The fourth gap of the optical superlattice −cos 6x + 0.8 cos 8x

An atom on the infinite line has H = −d²/dx² + V with V = −cos 6x + 0.8 cos 8x, of period π, in recoil units. Bound the gap between bands 4 and 5.

Bounds are rounded outwards (lower ones down, upper ones up). Percentages, and bounds on the gap for this V, come from the printed numbers.

V is even, so by Floquet theory gap n lies between the levels aₙ and bₙ that grow out of cos nx and sin nx. Here they are a₄ and b₄, of period π. Subdividing the period proves V ≥ v = −1.63, against −1.8 from the amplitudes alone.

a₄ is the third level among 1, cos 2x, cos 4x, …, where
V × 1 = −cos 6x + 0.8 cos 8x
V cos 2x = −0.5 cos 4x + 0.4 cos 6x − 0.5 cos 8x + 0.4 cos 10x
V cos 4x = −0.5 cos 2x + 0.4 cos 4x − 0.5 cos 10x + 0.4 cos 12x
Twice the mean of f(H − E)g, for f and g up to cos 4x, is the matrix

  [−2E, 0, 0]
  [0, 4 − E, −0.5]
  [0, −0.5, 16.4 − E]

At E = 16.4202 its pivots in Gaussian elimination (exact in sign) are −32.8, −12.4 and −7.15×10⁻⁵. As three are negative, min–max gives a₄ < 16.4202. On the omitted waves H − E ≥ q² + v − E, where q ≥ 6 is the wave number. So the Schur complement is at least the matrix minus Σ uuᵀ/(q² + v − E), with u each wave's column of couplings. For the lower bound take E = 16.4155:

omitted | u | denominator
cos 6x | (−1, 0.4, 0) | 36 − 1.63 − 16.4155 = 17.9545
cos 8x | (0.8, −0.5, 0) | 64 − 1.63 − 16.4155 = 45.9545
cos 10x | (0, 0.4, −0.5) | 100 − 1.63 − 16.4155 = 81.9545
cos 12x | (0, 0, 0.4) | 144 − 1.63 − 16.4155 = 125.9545

The entries that change are
(1, 1): −32.831 − 1/17.9545 − 0.64/45.9545 ≈ −32.90062316
(1, 2): 0 + 0.4/17.9545 + 0.4/45.9545 ≈ 0.03098280
(2, 2): −12.4155 − 0.16/17.9545 − 0.25/45.9545 − 0.16/81.9545 ≈ −12.43180388
(2, 3): −0.5 + 0.2/81.9545 ≈ −0.49755962
(3, 3): −0.0155 − 0.25/81.9545 − 0.16/125.9545 ≈ −0.01982077

The pivots become −32.9, −12.4 and 9.32×10⁻⁵. As only two are negative, a₄ ≥ 16.4155.

b₄ is the second level among sin 2x, sin 4x, sin 6x, …, where
V sin 2x = 0.5 sin 4x − 0.4 sin 6x − 0.5 sin 8x + 0.4 sin 10x
V sin 4x = 0.5 sin 2x − 0.4 sin 4x − 0.5 sin 10x + 0.4 sin 12x
V sin 6x = −0.4 sin 2x − 0.5 sin 12x + 0.4 sin 14x
Up to sin 6x the matrix is

  [4 − E, 0.5, −0.4]
  [0.5, 15.6 − E, 0]
  [−0.4, 0, 36 − E]

At E = 15.6215 its pivots are −11.6, 1.19×10⁻⁵ and −4.59. As two are negative, b₄ < 15.6215. For the lower bound take E = 15.6174:

omitted | u | denominator
sin 8x | (−0.5, 0, 0) | 64 − 1.63 − 15.6174 = 46.7526
sin 10x | (0.4, −0.5, 0) | 100 − 1.63 − 15.6174 = 82.7526
sin 12x | (0, 0.4, −0.5) | 144 − 1.63 − 15.6174 = 126.7526
sin 14x | (0, 0, 0.4) | 196 − 1.63 − 15.6174 = 178.7526

The entries that change are
(1, 1): −11.6174 − 0.25/46.7526 − 0.16/82.7526 ≈ −11.6246808
(1, 2): 0.5 + 0.2/82.7526 ≈ 0.5024168
(2, 2): −0.0174 − 0.25/82.7526 − 0.16/126.7526 ≈ −0.0216834
(2, 3): 0 + 0.2/126.7526 ≈ 0.0015779
(3, 3): 20.3826 − 0.25/126.7526 − 0.16/178.7526 ≈ 20.3797326

The pivots become −11.6, 3.10×10⁻⁵ and 12.4. As only one is negative, b₄ ≥ 15.6174.

So 0.794 ≤ a₄ − b₄ ≤ 0.8028. With other numbers of waves in each sector:

waves | b₄ | a₄ | uncertainty/gap | time
3 | [15.6174, 15.6215] | [16.4155, 16.4202] | 1.1% | 3 ms
4 | [15.6174, 15.6215] | [16.4155, 16.4202] | 1.1% | 3 ms
5 | [15.6174, 15.6188] | [16.4155, 16.4202] | 0.76% | 3 ms
6 | [15.61748939, 15.61748948] | [16.4156, 16.4170] | 0.18% | 2 ms
7 | [15.61748939, 15.61748948] | [16.41567626, 16.41567638] | 2.6×10⁻⁵% | 3 ms

The gap therefore lies in [0.79818678, 0.79818699].

Perturbatively, a₄ − b₄ is about twice the amplitude for scattering from wave number −4 to 4. Keeping only forward steps:
−4 → 4: 0.4
Twice that is about 0.800, which is 1.00 times the true value.

Changing one amplitude:

amplitude of cos 8x | a₄ − b₄
−0.8 | [−0.799, −0.798]
0 | 0, as the period shortens
0.4 | [0.399, 0.400]
0.8 | [0.798, 0.799]
1.6 | [1.59, 1.60]
2.4 | [2.39, 2.40]